Ground-state bootstrap of an anharmonic well in a magnetic field

A spinless particle of unit mass and charge moves in ℝ³, with ħ = 1, in a uniform field B = 4 along z. H = ½(p − A)² + V, with A = ½B(−y, x, 0) and
  V = 0.5x² + 0.25x⁴ − 0.5y² + 0.25y⁴ + 0.5z² + 0.1z⁴ − 0.25x²y² + 0.1x²z² + 0.5xz².
Bound the ground energy E₀ on both sides.

Bounds, including those on V and trial energies, are rounded outwards (lower ones down, upper ones up). Widths, growth factors and percentages come from the printed numbers, and keep two significant digits.

Expanded,
  H = 0.5p_x² + 0.5p_y² + 0.5p_z² − 2xp_y + 2yp_x + 0.25x⁴ − 0.25x²y² + 0.1x²z² + 0.25y⁴ + 0.1z⁴ + 0.5xz² + 2.5x² + 1.5y² + 0.5z².
Means are averaged over the symmetries z → −z; y → −y with complex conjugation. The equations of motion are
  i[H, x] = p_x + 2y
  i[H, y] = p_y − 2x
  i[H, z] = p_z
  i[H, p_x] = 2p_y − x³ + 0.5xy² − 0.2xz² − 0.5z² − 5x
  i[H, p_y] = −2p_x + 0.5x²y − y³ − 3y
  i[H, p_z] = −0.2x²z − 0.4z³ − xz − z
and stationarity gives
  O = y: ⟨p_y⟩ − 2⟨x⟩ = 0
  O = p_x: 2⟨p_y⟩ − ⟨x³⟩ + 0.5⟨xy²⟩ − 0.2⟨xz²⟩ − 0.5⟨z²⟩ − 5⟨x⟩ = 0
  O = xy: ⟨xp_y⟩ + ⟨yp_x⟩ − 2⟨x²⟩ + 2⟨y²⟩ = 0
  O = xp_x: ⟨p_x²⟩ + 2⟨xp_y⟩ + 2⟨yp_x⟩ − ⟨x⁴⟩ + 0.5⟨x²y²⟩ − 0.2⟨x²z²⟩ − 0.5⟨xz²⟩ − 5⟨x²⟩ = 0
  O = yp_y: ⟨p_y²⟩ − 2⟨xp_y⟩ − 2⟨yp_x⟩ + 0.5⟨x²y²⟩ − ⟨y⁴⟩ − 3⟨y²⟩ = 0
No operator lowers the ground energy, so ⟨O†[H, O]⟩ ≥ 0:
  O = x − iy: −⟨xp_y⟩ + ⟨yp_x⟩ + 2⟨x²⟩ + 2⟨y²⟩ + 1 ≥ 0
  O = p_x + ip_y: −2⟨p_x²⟩ − 2⟨p_y²⟩ + ⟨x³p_y⟩ + 0.5⟨x²yp_x⟩ − 0.5⟨xy²p_y⟩ + 0.2⟨xz²p_y⟩ − ⟨y³p_x⟩ + 0.5⟨z²p_y⟩ + 5⟨xp_y⟩ − 3⟨yp_x⟩ + 1.25⟨x²⟩ + 1.25⟨y²⟩ + 0.1⟨z²⟩ + 4 ≥ 0
  O = p_x − ip_y: 2⟨p_x²⟩ + 2⟨p_y²⟩ − ⟨x³p_y⟩ − 0.5⟨x²yp_x⟩ + 0.5⟨xy²p_y⟩ − 0.2⟨xz²p_y⟩ + ⟨y³p_x⟩ − 0.5⟨z²p_y⟩ − 5⟨xp_y⟩ + 3⟨yp_x⟩ + 1.25⟨x²⟩ + 1.25⟨y²⟩ + 0.1⟨z²⟩ + 4 ≥ 0
  O = p_x − ix: −⟨p_x²⟩ + 2⟨xp_y⟩ − 2⟨yp_x⟩ − ⟨x⁴⟩ + 0.5⟨x²y²⟩ − 0.2⟨x²z²⟩ − 0.5⟨xz²⟩ − 3.5⟨x²⟩ − 0.25⟨y²⟩ + 0.1⟨z²⟩ + 3 ≥ 0
  O = p_z − iz: −⟨p_z²⟩ − 0.2⟨x²z²⟩ − 0.4⟨z⁴⟩ − ⟨xz²⟩ + 0.1⟨x²⟩ − 0.4⟨z²⟩ + 0.5⟨x⟩ + 1 ≥ 0
Products of x and p are Weyl-ordered.

The lowest Landau level and V ≥ −0.251, which a sum of squares proves, give E₀ ≥ 1.749. With mixed moments, H equals 2.07 + Σ v†Gv, where the positive pivots of G's Gaussian elimination show that it is a sum of squares:
  v = (p_y, ip_x, z², y², x², iy, x, 1), G = [0.5, −0.4746, 0, 0, 0, −0.9647, −1, 0; −0.4746, 0.5, 0.06077, 0.0084, −0.0167, 1, 1.135, 0.0032; 0, 0.06077, 0.1, 0, 0.05, 0.1034, 0.25, −0.06935; 0, 0.0084, 0, 0.25, −0.125, 0.0142, 0, −0.253; 0, −0.0167, 0.05, −0.125, 0.25, −0.0284, 0, −0.1115; −0.9647, 1, 0.1034, 0.0142, −0.0284, 2.006, 2.245, 0.0054; −1, 1.135, 0.25, 0, 0, 2.245, 2.723, −0.0167; 0, 0.0032, −0.06935, −0.253, −0.1115, 0.0054, −0.0167, 0.593], pivots ≈ 0.50, 0.050, 0.025, 0.24, 0.013, 0.0011, 7.1×10⁻⁴, 0.034
    v†Gv = 0.5p_x² + 0.5p_y² − 2xp_y + 2yp_x + 0.25x⁴ − 0.25x²y² + 0.1x²z² + 0.25y⁴ + 0.1z⁴ + 0.5xz² + 2.5x² + 1.5y² − 0.1387z² − 1.5067
  v = (ip_z, z), G = [0.5, 0.5633; 0.5633, 0.6387], pivots ≈ 0.50, 0.0041
    v†Gv = 0.5p_z² + 0.6387z² − 0.5633
So E₀ ≥ 2.07.

By themselves, squares O†O with O above weight 2 add nothing, since their leading terms can't cancel. They count in the rows that impose both ⟨O†O⟩ ≥ 0 and ⟨O†[H, O]⟩ ≥ 0. The weights are 1 for x, y and z and 2 for each momentum. The table has the least and greatest ⟨H⟩ that the constraints allow, for all O up to a weight, from exactly checked semidefinite duals. The width between them is relative to E₀ − min V ≈ 2.78.

constraints | free moments | lower | upper | width | seconds
squares only | 24 | 2.28 | none | — | 0.03
both, weight 2 | 23 | 2.28 | 2.79 | 0.18 | 0.08
both, weight 3 | 63 | 2.513 | 2.582 | 0.025 | 0.4
both, weight 4 | 131 | 2.52968 | 2.548 | 0.0066 | 6
both, weight 5 | 261 | 2.530315 | 2.53094 | 2.2×10⁻⁴ | 83

A trial state with 24 oscillator states a mode gives E₀ ≤ 2.530327. With constraints left out at weight 4, each bound's distance from the opposite end of the best interval, [2.530315, 2.530327], grows by the factor in brackets:

restriction | lower | upper
momenta appear in no product | 2.445 (×130) | 2.74 (×12)
no product of two momenta | 2.5270 (×5.1) | 2.551 (×1.2)
no O above weight 2 mixes variables | 2.512 (×28) | 2.580 (×2.8)
⟨O†[H, O]⟩ ≥ 0 only to weight 3, stationarity kept | 2.513 (×27) | 2.582 (×2.9)
⟨O†O⟩ only to weight 3 | 2.5213 (×14) | 2.557 (×1.5)

With ⟨H⟩ at most the trial state's energy, the constraints bound other means, beside uncertified values.

mean of | certified at weight 4 | an optimum with squares only
L = xp_y − yp_x | [0.628, 0.711] | 1.66
x² + y² | [0.775, 0.815] | 1.31
x | [−0.1682, −0.1671] | −0.25
x² − y² | [−0.421, −0.391] | −0.91
(x² + y²)² | [1.168, 1.257] | 1.76

The trial states (x + iy)ᵐ exp(−(x² + y²)/4v − z²/1.64) have energies
  m = 0: 0.25/v + 2297263/4100000 + 4.041v + 1.25v² ≤ 2.643 at v = 0.23
  m = 1: 0.5/v − 5902737/4100000 + 8.082v + 3.75v² ≤ 2.792 at v = 0.23
At B = 0, weight 4 and a trial state put the ground energy in [1.25598, 1.25615], so the diamagnetic shift is in [1.274165, 1.274347]. Keeping the zero-field state adds B²⟨x² + y²⟩/8 ≈ 2.28, which is 79% above the shift's upper bound. In other fields, at weight 4:

B | E₀ | ⟨xp_y − yp_x⟩
2 | [1.676, 1.689] | [0.182, 0.247]
6 | [3.470, 3.487] | [1.27, 2.07]
8 | [4.430, 4.449] | [2.31, 3.22]